Two-electron density-matrix bounds for CH₃AsH₂ with C–As at 2.9 Å, (6e, 6o)

The model geometry is Cs, with these bond lengths in Å: C–As 1.98; C–H1, C–H2 1.10; C–H3 1.09; As–H4, As–H5 1.53. Angles: H3–C–As 112°, H1–C–As 109°, H4–As–C 95°. Dihedrals: H3–C–As–H4 −46°, H1–C–As–H4 75°, H2–C–As–H4 −167°. From there C–As is set to 2.9 Å, the pieces moving rigidly. H is the Coulomb Hamiltonian of 6 electrons in the 6 natural orbitals of a ¹A′ CASSCF/cc-pVDZ solution, with 19 inner orbitals (14 a′, 5 a″) kept full. This finite model is defined by its integrals in double precision, and its lower bounds say nothing about the continuum.

Orbitals (Cs labels; main atomic weights):
1 (a′): σ(As–H); As 4p 53%, H4/H5 1s 44%
2 (a″): σ(As–H); H4/H5 1s 54%, As 4p 45%
3 (a′): σ(C–As); As 4p 50%, C 2p 43%
4 (a′): σ*(C–As); As 4p 49%, C 2p 42%
5 (a″): σ*(As–H); As 4p 53%, H4/H5 1s 45%
6 (a′): σ*(As–H); H4/H5 1s 49%, As 4p 34%

The determinant Φ with occupations |222000⟩ lies at −2274.8373 hartree. E is H's lowest singlet eigenvalue, in millihartree (mEh) from there, and −E will be called the correlation energy. How closely does each positivity condition bound E, and what does it forbid?

Energy bounds are rounded outwards (lower ones down, upper ones up). The gaps and percentages that follow come from the printed numbers, and are rounded down where marked ≥.

⟨H⟩ is linear in the one- and two-electron density matrices (the moments), so its minimum under conditions that every state obeys is a lower bound, here certified in interval arithmetic. The minimizing moments are called the optimum. With annihilators a, occupations n = a†a and their total N, ⟨B†B⟩ ≥ 0 for any linear combination B of monomials aa (D), a†a† (Q) or a†a (G). For aaa (T1) or a†aa (T2), the three-electron terms cancel in ⟨B†B + BB†⟩ ≥ 0. The moments are spin-invariant, and obey the sum rules ⟨X(N − 6)⟩ = ⟨XS_z⟩ = 0 for X = 1 or a†a. So the 6 electrons form 6 singlet and 9 triplet pairs, as do the 6 holes. The 204 distinct moments fill blocks of these sizes.
operators | A′ | A″
D, Q, spin 0 | 13 | 8
D, Q, spin 1 | 7 | 8
G, spin 0 | 20 | 16
G, spin 1 | 20 | 16
T1, spin 1/2 | 36 | 34
T1, spin 3/2 | 8 | 12
T2, spin 1/2 | 112 | 104
T2, spin 3/2 | 44 | 46

H couples Φ by V = 139 mEh to a function with occupations |220200⟩ that lies Δ = 320 above it, so those two alone reach about Δ/2 − √(V² + Δ²/4) = −52. Full CI (95 ¹A′ functions) gives a state Ψ with the leading weights |222000⟩ 0.852, |220200⟩ 0.119, |112011⟩ 0.010, |202020⟩ 0.0052, |022002⟩ 0.0033, |202002⟩ 0.0028 and occupations 1.975, 1.968, 1.754, 0.246, 0.029, 0.027. Ψ proves E ≤ −85.6616 and is numerically exact, so a lower bound's gap to that is its own slack. Among cheaper upper bounds, CISD (31 functions) gives −80.3, CISDT (64 functions) gives −80.3 and CISDTQ (89 functions) gives −85.597.

In the ladder, Pauli caps each spin orbital at one electron. An eigenvalue is the least value of a condition's mean square over B with coefficients of norm 1, and the last column has those below −10⁻⁵ of the next two conditions, at each optimum.
conditions | E ≥ | gap | gap over −E | seconds | eigenvalues
D | −1243 | 1157.3384 | 1351% | 0.02 | Q −2.0, G −6.0
D+Pauli | −841 | 755.3384 | 882% | 0.02 | Q −1.0, G −1.7
DQ | −121.7 | 36.0384 | 42% | 0.03 | G −0.40, T1 −0.11
DG | −89.85 | 4.1884 | 4.9% | 0.03 | Q −0.042, T1 −0.040
DQG | −88.43 | 2.7684 | 3.2% | 0.04 | T1 −0.0052, T2 −0.0089
DQG+T1 | −85.908 | 0.2464 | 0.29% | 0.08 | T2 −0.00062
DQG+T2 | −85.6701 | 0.0085 | 0.0099% | 0.3 | –
DQG+T1+T2 | −85.6694 | 0.0078 | 0.0091% | 0.3 | –

D alone lets orbital 2 [σ(As–H)] hold 2.86 electrons, and Pauli closes 35% of the D gap.

The D+Pauli optimum violates Q, for example on orbitals 1, 2 [σ(As–H)]. Take B₁ = a†₂↑a†₂↓ and B₂ = a†₁↑a†₁↓.
rounded mean of | Ψ | D+Pauli
B₁†B₁ = (1−n₂↑)(1−n₂↓) = 1 − n₂↑ − n₂↓ + n₂↑n₂↓ | 0.009 | 0.029
B₂†B₂ = (1−n₁↑)(1−n₁↓) = 1 − n₁↑ − n₁↓ + n₁↑n₁↓ | 0.006 | −0.086
B₁†B₂ = a₂↓a₂↑a†₁↑a†₁↓ = a†₁↑a†₁↓a₂↓a₂↑ | 0.007 | −0.914
The last column's −0.086 for B₂ is already impossible, and the cross term makes it worse. For B = B₁ + B₂, ⟨B†B⟩ = 0.029 − 0.086 − 2×0.914 = −1.885, against 0.029 in Ψ. In all, Q closes 95% of the D+Pauli gap. Imposing this 2×2 block alone gives E ≥ −674, or 23% of the gain from Q. All of Q on these 2 orbitals gives E ≥ −429, or 57% of that gain.

The DQ optimum violates G, for example on orbitals 1 [σ(As–H)], 3 [σ(C–As)], 4 [σ*(C–As)] and 6 [σ*(As–H)]. Take B₁ = a†₄↑a₃↑, B₂ = a†₃↓a₄↓ and B₃ = a†₁↑a₆↑.
rounded mean of | Ψ | DQ
B₁†B₁ = n₃↑(1−n₄↑) = n₃↑ − n₃↑n₄↑ | 0.876 | 0.886
B₂†B₂ = (1−n₃↓)n₄↓ = n₄↓ − n₃↓n₄↓ | 0.122 | 0.114
B₃†B₃ = (1−n₁↑)n₆↑ = n₆↑ − n₁↑n₆↑ | 0.007 | 0.017
B₁†B₂ = a†₃↑a₄↑a†₃↓a₄↓ = a†₃↑a†₃↓a₄↓a₄↑ | −0.327 | −0.336
B₁†B₃ = a†₃↑a₄↑a†₁↑a₆↑ = −a†₁↑a†₃↑a₆↑a₄↑ | −0.003 | 0.150
B₂†B₃ = a†₄↓a₃↓a†₁↑a₆↑ = −a†₁↑a†₄↓a₆↑a₃↓ | 0.001 | 0.014
For B = B₁ + 2B₂ − 2B₃, the last column gives ⟨B†B⟩ = 0.886 + 4×0.114 + 4×0.017 − 4×0.336 − 4×0.150 − 8×0.014 = −0.646, against 0.088 in Ψ. In all, G closes 92% of the DQ gap. Imposing this 3×3 block alone gives E ≥ −114.8, or 21% of the gain from G. All of G on these 4 orbitals gives E ≥ −109.5, or 37% of that gain.

The DG optimum violates Q, for example on orbitals 2 [σ(As–H)], 3 [σ(C–As)] and 4 [σ*(C–As)]. Take B₁ = a†₂↑a†₂↓ and B₂ = a†₃↑a†₄↓.
rounded mean of | Ψ | DG
B₁†B₁ = (1−n₂↑)(1−n₂↓) = 1 − n₂↑ − n₂↓ + n₂↑n₂↓ | 0.009 | 0.007
B₂†B₂ = (1−n₃↑)(1−n₄↓) = 1 − n₃↑ − n₄↓ + n₃↑n₄↓ | 0.000 | 0.001
B₁†B₂ = a₂↓a₂↑a†₃↑a†₄↓ = a†₃↑a†₄↓a₂↓a₂↑ | 0.000 | −0.017
In the last column the cross term's size exceeds the Cauchy–Schwarz limit √(0.007×0.001) = 0.003. For B = B₁ + B₂, ⟨B†B⟩ = 0.007 + 0.001 − 2×0.017 = −0.026, against 0.009 in Ψ. In all, Q closes 34% of the DG gap. Imposing this 2×2 block alone gives E ≥ −89.78, or 4.9% of the gain from Q. All of Q on these 3 orbitals gives E ≥ −89.59, or 18% of that gain.

The DQG optimum violates T1, for example on orbitals 1, 2 [σ(As–H)] and 5, 6 [σ*(As–H)]. Take B₁ = a₅↑a₁↓a₁↑ and B₂ = a₆↑a₂↑a₁↓ (braces are anticommutators).
rounded mean of | Ψ | DQG
{B₁†, B₁} = n₁↑n₁↓n₅↑ + (1−n₁↑)(1−n₁↓)(1−n₅↑) = 1 − n₁↑ − n₁↓ − n₅↑ + n₁↑n₁↓ + n₁↑n₅↑ + n₁↓n₅↑ | 0.0102 | 0.0148
{B₂†, B₂} = n₁↓n₂↑n₆↑ + (1−n₁↓)(1−n₂↑)(1−n₆↑) | 0.0060 | 0.0028
{B₁†, B₂} = −[n₁↓ + (1−n₁↓)]a†₁↑a†₅↑a₆↑a₂↑ = −a†₁↑a†₅↑a₆↑a₂↑ | −0.0076 | −0.0087
In the last column the cross term's size exceeds the Cauchy–Schwarz limit √(0.0148×0.0028) = 0.0064. For B = B₁ + 2B₂, ⟨B†B + BB†⟩ = 0.0148 + 4×0.0028 − 4×0.0087 = −0.0088, against 0.0038 in Ψ. In all, T1 closes 91% of the DQG gap. Imposing this 2×2 block alone gives E ≥ −88.08, or 14% of the gain from T1. All of T1 on these 4 orbitals gives E ≥ −87.497, or 37% of that gain.

The DQG optimum violates T2, for example on orbitals 1 [σ(As–H)], 3 [σ(C–As)], 4 [σ*(C–As)] and 6 [σ*(As–H)]. Take B₁ = a†₁↓a₃↓a₃↑ and B₂ = a†₆↑a₄↑a₃↑.
rounded mean of | Ψ | DQG
{B₁†, B₁} = (1−n₁↓)n₃↑n₃↓ + n₁↓(1−n₃↑)(1−n₃↓) = n₁↓ − n₁↓n₃↑ − n₁↓n₃↓ + n₃↑n₃↓ | 0.1310 | 0.1297
{B₂†, B₂} = n₃↑n₄↑(1−n₆↑) + (1−n₃↑)(1−n₄↑)n₆↑ | 0.0010 | −0.0005
{B₁†, B₂} = [n₃↑ + (1−n₃↑)]a†₃↓a†₆↑a₄↑a₁↓ = a†₃↓a†₆↑a₄↑a₁↓ | 0.0079 | 0.0152
The last column's −0.0005 for B₂ is already impossible, and the cross term makes it worse. For B = B₁ − 6B₂, ⟨B†B + BB†⟩ = 0.1297 − 36×0.0005 − 12×0.0152 = −0.0707, against 0.0722 in Ψ. In all, T2 closes 99.7% of the DQG gap. Imposing this 2×2 block alone gives E ≥ −88.24, or 6.9% of the gain from T2. All of T2 on these 4 orbitals gives E ≥ −87.657, or 28% of that gain.

The DQG+T1 optimum violates T2, for example on orbitals 4 [σ*(C–As)] and 5, 6 [σ*(As–H)]. Take B₁ = a†₄↓a₅↑a₄↑ and B₂ = a†₆↓a₆↑a₅↑.
rounded mean of | Ψ | DQG+T1
{B₁†, B₁} = n₄↑(1−n₄↓)n₅↑ + (1−n₄↑)n₄↓(1−n₅↑) = n₄↓ − n₄↑n₄↓ + n₄↑n₅↑ − n₄↓n₅↑ | 0.000555 | 0.000584
{B₂†, B₂} = n₅↑n₆↑(1−n₆↓) + (1−n₅↑)(1−n₆↑)n₆↓ | 0.000548 | 0.000491
{B₁†, B₂} = −[n₅↑ + (1−n₅↑)]a†₄↑a†₆↓a₆↑a₄↓ = −a†₄↑a†₆↓a₆↑a₄↓ | 0.000510 | 0.000567
In the last column the cross term's size exceeds the Cauchy–Schwarz limit √(0.000584×0.000491) = 0.000535. For B = B₁ − B₂, ⟨B†B + BB†⟩ = 0.000584 + 0.000491 − 2×0.000567 = −0.000059, against 0.000083 in Ψ. In all, T2 closes 97% of the DQG+T1 gap. Imposing this 2×2 block alone gives E ≥ −85.906, or 0.8% of the gain from T2. All of T2 on these 3 orbitals gives E ≥ −85.904, or 1.7% of that gain.

The optima's moments, here and above, are uncertified. In this selection, n with no arrow counts both spins, and S is an orbital's spin.
rounded mean of | Ψ | DQG+T1+T2 | DQG+T1 | DQG | DQ
n₁ | 1.975 | 1.975 | 1.975 | 1.971 | 1.952
n₂ | 1.968 | 1.968 | 1.967 | 1.968 | 1.952
n₃ | 1.754 | 1.754 | 1.753 | 1.754 | 1.772
n₄ | 0.246 | 0.246 | 0.247 | 0.246 | 0.229
n₅ | 0.029 | 0.029 | 0.029 | 0.032 | 0.048
n₆ | 0.027 | 0.027 | 0.028 | 0.029 | 0.048
a†₄↑a†₄↓a₃↓a₃↑ | −0.327 | −0.327 | −0.327 | −0.326 | −0.336
a†₅↑a†₅↓a₂↓a₂↑ | −0.077 | −0.077 | −0.077 | −0.090 | −0.140
a†₆↑a†₆↓a₁↓a₁↑ | −0.061 | −0.062 | −0.062 | −0.078 | −0.126
S₅·S₆ | −0.009 | −0.009 | −0.009 | −0.006 | −0.017

So −85.6694 ≤ E ≤ −85.6616. CISD provably holds at least 80.3/88.43 ≥ 90.8% of the correlation energy by DQG, and 80.3/85.6694 ≥ 93.7% by DQG+T1+T2.